Onsager's bound for 65 ions in a round harmonic trap

65 classical point ions move in three dimensions: 15 of kind A (charge q = 2, stiffness s = 1), 20 of kind B (charge q = 1, stiffness s = 2) and 30 of kind C (charge q = 2, stiffness s = 3). A pair at distance r has the energy qq′/r, and the trap gives each particle qsρ²/2, where ρ is its distance from the centre. Enclose the lowest energy E₀.

Bounds are rounded outwards (lower ones down, upper ones up). Percentage gaps come from the printed bounds.

Onsager's idea is to smear each charge over a ball of radius a. By Newton's theorem that can only lower the repulsions, and it adds the self-energy 3q²/(5a). The result is a charged fluid, whose energy is convex in its density, so it can't lie below the fluid's equilibrium.

The fluid. A layer that encloses the charge y balances at ρ³ = y/s, and adds (3/2)(sy²)^(1/3) per unit charge, whose integral is 0.9(sy⁵)^(1/3). Stiffer kinds lie inside, with empty gaps between them.
kind | y | ρ | energy
C | 0 to 60 | 0 to 2.714 | 1193.6
B | 60 to 80 | 3.107 to 3.42 | 641.5
A | 80 to 110 | 4.309 to 4.791 | 936.0
The total is 2771.1.

Smearing also raises a particle's trap energy by (3/10)qsa². The two costs are least at a³ = q/s, when the ball has the fluid's density, and then total 0.9q²/a. The table uses the unrounded a.
kind | a | cost each | cost in all
A | 1.2599 | 2.85732 | 42.9
B | 0.7937 | 1.13393 | 22.7
C | 0.8736 | 4.12097 | 123.6
Subtracting 189.2 gives E₀ ≥ 2581.9.

The best of 300 numerical descents gives 2581.9 ≤ E₀ ≤ 2604.3. Its particles lie at these ρ:
kind | fluid | crystal | 2a | median distance to the nearest particle of any kind
A | 4.31–4.79 | 15 at 4.43–4.46 | 2.52 | 2.33
B | 3.11–3.42 | 20 at 3.22–3.28 | 1.59 | 1.57
C | 0.00–2.71 | 4 at 0.86–0.91, 26 at 1.89–2.23 | 1.75 | 1.44

Overlapping balls account for 1.2% of the gap (uncertified, from unrounded values): 35 BC pairs within 1.67, the closest at 1.49 (under 0.1%) and 97 CC pairs within 1.75, the closest at 1.40 (1.2%). The rest is the smeared crystal's energy above the fluid's. Relative to the correlation energy, 166.8, by which the crystal undercuts the 2771.1 of the fluid, the gap is 13%. Other shapes, each at its best size, do no better:
smearing | lower bound | gap
hollow spheres | 2572.5 | 19%
Gaussian clouds | 2575.5 | 17%
balls of one radius, 0.928 | 2577.2 | 16%

By the virial theorem the trap holds a third of E₀, so in any ground state its energy is between 860.6 and 868.1.